Choosing moments to bound the energy of a seven-site cluster with 13 bonds in the attractive Hubbard model

The seven sites have one orbital each, and the 13 bonds are 1–2–3–4–5–6, 1–4, 1–5, 1–7, 2–5, 3–6, 4–6, 4–7 and 5–7. The Hamiltonian is H = −Σ tᵢⱼhᵢⱼ + U Σ nᵢ↑nᵢ↓, where hᵢⱼ = Σσ (c†ᵢσ cⱼσ + h.c.) hops along a bond. The hopping tᵢⱼ is 0.5 on 4–6, and 1 on the other bonds, with U = −6.

E₀ is the lowest energy of this finite lattice model with four electrons. Which of 10 families of constraints raise a lower bound on it most?

Bounds are rounded outwards (lower ones down, upper ones up), and in the table of candidates, shares between 1.5% and 2% are rounded down. Unless stated otherwise, gaps and percentages come from the printed numbers.

The one-electron levels are −3.753, −1.055, −0.404, 0.237, 1.163, 1.422 and 2.389, so four free electrons close a shell below a gap of 0.651, at a total of −9.62. With the interaction, the best determinant found gives E₀ ≤ −15.1492, and a Lanczos vector of spin 0 over 441 determinants gives E₀ ≤ −16.2119. Their difference, 1.0627, serves as the correlation energy.

A ground state makes the matrix ⟨A†B⟩ positive semidefinite for A, B in any list of operators, and has ⟨A†(Σnᵢ − 4)⟩ = 0, so the least ⟨H⟩ under these conditions is a lower bound. The first list has 1, cᵢσ, nᵢ, nᵢ↑nᵢ↓, cᵢ↑cᵢ↓, the spins Sᵢ and their adjoints. Averaging over spin rotations leaves 161 unknown moments, and the bound is −21.6167, which up to rounding is the free value plus U for two pairs. No state has the optimal moments found. They make site 3 empty, single and double with probabilities p₀ = 0.523, p₁ = 0.000 and p₂ = 0.477, for which Cauchy–Schwarz limits √(⟨h₂₃⟩² + ⟨h₃₄⟩² + ⟨h₃₆⟩²) to √(8p₁)(√p₀ + √p₂) = 0.00, yet they have √(0.780² + 0.489² + 1.556²) = 1.81.

At site 2 the equations of motion are
  [c₂↑, H] = −c₁↑ − c₃↑ − c₅↑ − 6n₂↓c₂↑,
  [n₂↓c₂↑, H] = −6n₂↓c₂↑ − (n₂↓c₁↑ − S⁻₂c₁↓ + c†₁↓c₂↑c₂↓) − (n₂↓c₃↑ − S⁻₂c₃↓ + c†₃↓c₂↑c₂↓) − (n₂↓c₅↑ − S⁻₂c₅↓ + c†₅↓c₂↑c₂↓).
They suggest some of these 10 candidates, each taken together with adjoints, spin-rotated images and i ↔ j:
- Hubbard operators: nᵢ↓cᵢ↑ on the 7 sites
- bond hops: c†ᵢσ cⱼσ′ on the 13 bonds
- bond pairs: cᵢσ cⱼσ′ on the 13 bonds
- charge-dressed electrons: nᵢcⱼ↑ on the 13 bonds
- pair-dressed holes: c†ⱼ↓cᵢ↑cᵢ↓ on the 13 bonds
- exchange operators: Sᵢ·Sⱼ on the 13 bonds
- assisted hops: Σσ (nᵢ,−σ − ½)c†ᵢσ cⱼσ on the 13 bonds
- distant charge dressings: nᵢcₖ↑ on the 8 pairs i, k two bonds apart
- two-site density matrices: ρ ⪰ 0 on the 13 bonds
- three-site density matrices: ρ ⪰ 0 on the 24 connected triples

Each round tries every candidate left. The table gives the share of the remaining gap that it closes, and the best is kept. A row ends when its family is kept. Nothing tried in round 6 reaches 2%, so we stop there. Figures for sets whose bounds aren't printed use unrounded values.

candidate | round 1 | round 2 | round 3 | round 4 | round 5 | round 6
Hubbard operators | 89%
bond hops | 77% | 0.3% | 32% | 28% | 4% | 1.9%
bond pairs | 0% | 0% | 3% | 0.2% | 0% | 0%
charge-dressed electrons | 0% | 37% | 32% | 69%
pair-dressed holes | 0% | 17% | 44%
exchange operators | 0% | 0% | 0.1% | 0.4% | 0.5% | 0.4%
assisted hops | 67% | 3% | 20% | 12% | 1.9% | <0.1%
distant charge dressings | 0% | 25% | 14% | 29% | 29%
two-site density matrices | 57% | 3% | 0% | 0% | 0% | 0%
three-site density matrices | 80% | 46%

round | added | moments | largest block | seconds for the kept set | E₀ ≥ | gap/correlation energy
1 | Hubbard operators | 224 | 14 | 0.04 | −16.8279 | 58%
2 | three-site density matrices | 1856 | 14 | 3.4 | −16.5417 | 31%
3 | pair-dressed holes | 2056 | 40 | 5.2 | −16.3975 | 17%
4 | charge-dressed electrons | 2510 | 66 | 10 | −16.2703 | 5.5%
5 | distant charge dressings | 2807 | 75 | 22 | −16.2532 | 3.9%

The charge-dressed electrons work together with the Hubbard operators: they raise the bound by under 0.001 in round 1, but by 0.228 in round 2. Once the Hubbard operators are in, the gain from three-site density matrices falls from 4.344 to 0.2862. Leaving one family out of the final set multiplies its gap by 1.63 (Hubbard operators), 1.52 (three-site density matrices), 3.4 (pair-dressed holes), 3.2 (charge-dressed electrons) and 1.41 (distant charge dressings).

Here are some uncertified moments of the optima found, beside the trial state's. Spin correlations are left out where the energy needn't fix them yet.

moment | round 1 | round 2 | round 5 | trial state
⟨n₁⟩ | 0.632 | 0.613 | 0.600 | 0.604
⟨n₂⟩ | 0.477 | 0.422 | 0.324 | 0.286
⟨n₃⟩ | 0.780 | 0.942 | 1.122 | 1.184
⟨n₄⟩ | 0.524 | 0.439 | 0.401 | 0.392
⟨n₅⟩ | 0.600 | 0.523 | 0.571 | 0.579
⟨n₁↑n₁↓⟩ | 0.233 | 0.213 | 0.204 | 0.205
⟨n₂↑n₂↓⟩ | 0.188 | 0.160 | 0.114 | 0.097
⟨n₃↑n₃↓⟩ | 0.335 | 0.411 | 0.497 | 0.528
⟨n₄↑n₄↓⟩ | 0.176 | 0.130 | 0.115 | 0.110
⟨n₅↑n₅↓⟩ | 0.201 | 0.163 | 0.184 | 0.186
⟨h₁₂⟩ | 0.567 | 0.485 | 0.412 | 0.391
⟨h₁₄⟩ | 0.656 | 0.601 | 0.623 | 0.631
⟨h₁₅⟩ | 0.751 | 0.815 | 0.848 | 0.868
⟨h₁₇⟩ | 0.726 | 0.791 | 0.781 | 0.787
⟨h₂₃⟩ | 0.556 | 0.569 | 0.539 | 0.523
⟨S₁·S₂⟩ | – | −0.022 | −0.017 | −0.015
⟨S₁·S₄⟩ | – | −0.025 | −0.032 | −0.031
⟨S₁·S₅⟩ | – | −0.046 | −0.048 | −0.050
⟨S₁·S₇⟩ | – | −0.042 | −0.043 | −0.043

The mean occupations per one-electron orbital, each rounded on its own, are:

level | round 1 | round 2 | round 5 | trial state
−3.753 | 1.861 | 1.802 | 1.761 | 1.755
−1.055 | 1.029 | 1.211 | 1.279 | 1.311
−0.404 | 0.474 | 0.419 | 0.285 | 0.242
0.237 | 0.345 | 0.268 | 0.307 | 0.313
1.163 | 0.149 | 0.123 | 0.133 | 0.134
1.422 | 0.108 | 0.084 | 0.113 | 0.115
2.389 | 0.033 | 0.094 | 0.122 | 0.130

With the multipliers checked in interval arithmetic, the families kept give −16.2532 ≤ E₀ ≤ −16.2119. For other values of U, here is the bracket with the first list and Hubbard operators, and the share of it that one more family closes. Families that would need 1800 moments or more in the original model are left out.

U | −8 | −2 | 1 | 2 | 4 | 8 | 16
E₀ ≤ | −19.328 | −11.229 | −9.046 | −8.605 | −7.993 | −7.327 | −6.840
E₀ ≥ | −19.971 | −11.461 | −9.143 | −8.905 | −8.638 | −8.307 | −7.986
bond hops | 0.2% | 3% | 30% | 24% | 19% | 15% | 16%
bond pairs | 0% | 0% | 0% | 1% | 2% | 1% | 1%
charge-dressed electrons | 39% | 42% | 55% | 44% | 35% | 31% | 34%
pair-dressed holes | 18% | 27% | 38% | 27% | 18% | 13% | 11%
exchange operators | 0% | 0% | 0% | 0% | 0% | 0% | 0%
assisted hops | 5% | 2% | 9% | 11% | 12% | 15% | 21%
distant charge dressings | 19% | 42% | 44% | 35% | 27% | 21% | 17%
two-site density matrices | 5% | 3% | 12% | 14% | 15% | 14% | 14%